Handy–Bessis bounds for the potential 0.25/r⁶ + 0.1r (three dimensions, ℓ = 0)

A particle in three dimensions has H = p² + V(r), with V = 0.25/r⁶ + 0.1r and ħ = 2m = 1. Its angular momentum is ℓ = 0. Bound the lowest level of this sector, E₀.

Bounds, including derived ones, are rounded outwards (lower ones down, upper ones up). Widths and widening factors come from the printed numbers.

The reduced radial function u obeys −u″ + Uu = Eu, with U = V, and vanishes at the origin faster than any power. The lowest state has no node, so μₜ = ∫rᵗu dr are the moments of a positive measure. For a test function h, (H − E)h = R with
  R = −h″ + (0.1r + 0.25r⁻⁶ − E)h.
At E = E₀, ∫Ru dr = 0. Taking h = rᵗ for any integer t gives
  0.1μₜ₊₁ − Eμₜ − t(t − 1)μₜ₋₂ + 0.25μₜ₋₆ = 0
With μ₀ = 1, in terms of E, μ₁, μ₋₁, μ₂, μ₋₂, μ₋₃ and μ₋₄,
  μ₋₆ = 4E − 0.4μ₁
  μ₋₇ = −0.4 + 4Eμ₋₁ + 8μ₋₃
  μ₋₅ = 4Eμ₁ − 0.4μ₂
  μ₋₈ = −0.4μ₋₁ + 4Eμ₋₂ + 24μ₋₄

Their Hankel matrix must be positive, also when weighted by r. Where that fails, some h has R > 0, which the integral above forbids at E₀. At E = 0.4,
  h = r³ − 17r² + 80r + 10
  h″ = 6r − 34
  R = 0.1r⁴ − 2.1r³ + 14.8r² − 37r + 30 + 0.25r⁻³ − 4.25r⁻⁴ + 20r⁻⁵ + 2.5r⁻⁶
R is positive for r > 0, with minimum 0.39 at r ≈ 2.08. As h > 0 too, the local energy E + R/h exceeds E, and E₀ > 0.4 (Barta).
At E = 0.47,
  h = r⁴ + 1000r³ − 16000r² + 75000r − 33000 + 6000r⁻¹
  h″ = 12r² + 6000r − 32000 + 12000r⁻³
  R = 0.1r⁵ + 99.53r⁴ − 2070r³ + 15008r² − 44550r + 48110 − 2820r⁻¹ + 0.25r⁻² − 11750r⁻³ − 4000r⁻⁴ + 18750r⁻⁵ − 8250r⁻⁶ + 1500r⁻⁷
R is positive for r > 0, with minimum 190 at r ≈ 2.69. Also h > 0, so E₀ > 0.47.
At E = 0.63,
  h = r⁵ − 700r³ + 10700r² − 51500r + 52000 − 20000r⁻¹ + 3000r⁻²
  h″ = 20r³ − 4200r + 21400 − 40000r⁻³ + 18000r⁻⁴
  R = 0.1r⁶ − 0.63r⁵ − 70r⁴ + 1491r³ − 11891r² + 41845r − 56160 + 12900.25r⁻¹ − 1890r⁻² + 39825r⁻³ − 15325r⁻⁴ − 12875r⁻⁵ + 13000r⁻⁶ − 5000r⁻⁷ + 750r⁻⁸
R is positive for r > 0, with minimum 61 at r ≈ 1.66. Here h changes sign at r ≈ 0.583 and 8.60. Kept only where h < 0, so that hR < 0, the test function is a trial state of energy below E, so E₀ < 0.63.
The table has the best bounds found as more moments are used, each with an exactly checked h. Diagonalization guides the search for E. The interval's width is relative to the first excitation energy in this sector, E₁ − E₀ ≈ 0.376.

moments | matrix size | E₀ | width | seconds
r⁻⁵ to r³ | 5 | ≥ 0.17 | — | 0.03
r⁻⁶ to r⁴ | 6 | ≥ 0.44 | — | 0.05
r⁻⁷ to r⁵ | 7 | ≥ 0.49 | — | 0.06
r⁻⁸ to r⁶ | 8 | [0.503, 0.61] | 0.28 | 0.07
r⁻⁹ to r⁷ | 9 | [0.537, 0.61] | 0.19 | 0.09
r⁻¹¹ to r⁹ | 11 | [0.5490, 0.5535] | 0.012 | 0.1
r⁻¹³ to r¹¹ | 13 | [0.5497, 0.55106] | 0.0036 | 0.2
r⁻¹⁵ to r¹³ | 15 | [0.55060, 0.550707] | 2.8×10⁻⁴ | 0.3
r⁻¹⁷ to r¹⁵ | 17 | [0.550680, 0.550702] | 5.9×10⁻⁵ | 0.4
r⁻²¹ to r¹⁹ | 21 | [0.55068724, 0.55068754] | 8.0×10⁻⁷ | 0.7

With moments from r⁻¹¹ to r⁹: leaving out the matrix weighted by r widens the interval to [0.47, 0.5552], by a factor of 19.

Let E* be the lowest level for ℓ = 1. With test functions h,
  R = −h″ + (0.1r + 2r⁻² + 0.25r⁻⁶ − E)h
  0.1μₜ₊₁ − Eμₜ − (t + 1)(t − 2)μₜ₋₂ + 0.25μₜ₋₆ = 0
  μ₋₆ = 4E − 0.4μ₁ − 8μ₋₂
  μ₋₇ = −0.4 + 4Eμ₋₁
  μ₋₅ = 4Eμ₁ − 8μ₋₁ − 0.4μ₂
At E = 0.6,
  h = r⁴ − 300r² + 2300r − 1300 + 2000r⁻¹
  h″ = 12r² − 600 + 4000r⁻³
  R = 0.1r⁵ − 0.6r⁴ − 30r³ + 400r² − 1510r + 980 + 3400r⁻¹ − 2599.75r⁻² − 75r⁻⁴ + 575r⁻⁵ − 325r⁻⁶ + 500r⁻⁷
R is positive for r > 0, with minimum 31 at r ≈ 3.49. Also h > 0, so E* > 0.6.
At E = 0.83,
  h = r⁵ − 33r⁴ + 350r³ − 900r² − 3700r + 9000 − 5000r⁻¹ + 1000r⁻²
  h″ = 20r³ − 396r² + 2100r − 1800 − 10000r⁻³ + 6000r⁻⁴
  R = 0.1r⁶ − 4.13r⁵ + 62.39r⁴ − 398.5r³ + 707r² + 2571r − 7970 − 3149.75r⁻¹ + 17161.75r⁻² + 87.5r⁻³ − 4225r⁻⁴ − 925r⁻⁵ + 2250r⁻⁶ − 1250r⁻⁷ + 250r⁻⁸
R is positive for r > 0, with minimum 30 at r ≈ 7.16. Here h changes sign at r ≈ 1.34 and 9.03, so E* < 0.83.
Moments from r⁻²¹ to r¹⁹ put E* in [0.7263121, 0.72631348], and E* − E₀ in [0.17562456, 0.17562624].